Gap of an XYZ ferromagnet at its factorizing field on the martini lattice

Spins ½ sit on the martini lattice, a honeycomb with every second site replaced by a triangle (each triangle site has 2 triangle bonds and 1 linking bond; each lone site has 3 linking bonds). H sums a term h over the bonds: P + (1/2)Q on triangle bonds and 2P + Q on linking bonds, where P projects on 2|↑↑⟩ − 3|↓↓⟩ and Q on the singlet. Bound the least nonzero level Δ in the limit of large tori.

All bounds are rounded outwards (lower ones down, upper ones up). The percentage width comes from the printed bounds.

In Pauli matrices, h = 3/8 − (37/104)XX′ + (11/104)YY′ + (1/8)ZZ′ − (5/52)(Z + Z′) on triangle bonds and h = 3/4 − (37/52)XX′ + (11/52)YY′ + (1/4)ZZ′ − (5/26)(Z + Z′) on linking bonds. The two uniform products of |↑⟩ ± (√6/3)|↓⟩ have zero energy, and overlap by 1/5 per site.

Upper bounds. Call one ground state's spin 0 and the orthogonal spin 1. Then h on triangle bonds gives 01 the energy 37/52 and 11 the energy 1/13, with amplitude 11/52 for 01 ↔ 10 and −√6/13 for 01 ↔ 11; h on linking bonds gives 01 the energy 37/26 and 11 the energy 2/13, with amplitude 11/26 for 01 ↔ 10 and −2√6/13 for 01 ↔ 11. Waves of a few flips become orthogonal to both ground states on large tori. One flip spread evenly over all sites costs 3/2 × 12/13 + 3/2 × 24/13 = 54/13. The normalized uniform waves of one flip on triangle sites, one flip on lone sites, two on triangle bonds and two on linking bonds have the matrix [[85/26,11√3/26,−2√6/13,−2√6/13], [11√3/26,111/26,0,−6√2/13], [−2√6/13,0,62/13,0], [−2√6/13,−6√2/13,0,115/26]], whose lowest level gives Δ ≤ 2.83. The best one-flip Bloch wave found gives Δ ≤ 2.36. Bloch waves of all configurations within 1 move of one flip (10 per cell, 0.04 s) give 2.33, and 98.6% of the best one's weight is on single flips. Allowing up to 5 moves gains nothing in the first 3 digits.

Lower bounds come from H² ≥ γH. In H², products of disjoint bonds are ≥ 0, and adjacent ones obey {h,h′} ≥ −c(h + h′), with c set by the worse parity sector of three spins:
linking then linking, on ↓↑↑, ↑↓↑, ↑↑↓, ↓↓↓: h + h′ = [[29,−13,0,−24], [−13,26,−13,0], [0,−13,29,−24], [−24,0,−24,72]]/26, {h,h′} = [[416,−377,745,−1176], [−377,338,−377,624], [745,−377,416,−1176], [−1176,624,−1176,2592]]/676, c = 329/754
linking then triangle, on ↓↑↑, ↑↓↑, ↑↑↓, ↓↓↓: h + h′ = [[42,−26,0,−24], [−26,39,−13,0], [0,−13,45,−48], [−24,0,−48,108]]/52, {h,h′} = [[416,−377,745,−1176], [−377,338,−377,624], [745,−377,416,−1176], [−1176,624,−1176,2592]]/1352, c = 0.3118 ≤ 0.312
triangle then triangle, on ↓↑↑, ↑↓↑, ↑↑↓, ↓↓↓: h + h′ = [[29,−13,0,−24], [−13,26,−13,0], [0,−13,29,−24], [−24,0,−24,72]]/52, {h,h′} = [[416,−377,745,−1176], [−377,338,−377,624], [745,−377,416,−1176], [−1176,624,−1176,2592]]/2704, c = 0.2182 ≤ 0.219
Also (1/2)h ≤ h² ≤ h on triangle bonds and h ≤ h² ≤ 2h on linking bonds. So the weakest bonds, the triangle ones, are left with γ = 1/2 − 2 × 0.312 − 2 × 0.219 ≈ −0.56, which proves nothing.

Knabe's argument squares the star of bonds at each site, which counts each adjacent pair once and each h² twice. The star of 3 at triangle sites has gap ≥ 0.631 and the star of 3 at lone sites has gap ≥ 1.16 (a root of 169x³ − 1690x² + 4970x − 3756). Then the weakest bonds, the linking ones, are left with γ = 0.631 + 1.16 − 2 ≈ −0.21, which proves nothing.
The triangles of bonds have gap 55/52. Square each instead, correct the count of h², and pay c for the adjacent pairs left over. Then the weakest bonds, the linking ones, are left with γ = 1 − 2 × 0.312 − 2 × 329/754 ≈ −0.50, which proves nothing.

A semidefinite program instead splits H² − γH, sharing out its nearby products and each P and Q among clusters so that every cluster's operator is ≥ 0:
clusters added | shapes so far | unknown weights | Δ ≥ | seconds
three connected sites | 3 | 8 | 0.288 | 0.03
a site with its neighbours and all their mutual bonds | 5 | 21 | 0.912 | 0.06
all connected sets of 4 | 7 | 36 | 0.914 | 0.1
all connected sets of 5 | 12 | 95 | 1.01 | 0.2
Without the products of disjoint bonds, the last row would give 0.900.

So 1.01 ≤ Δ ≤ 2.33, a width of 57% of the upper bound.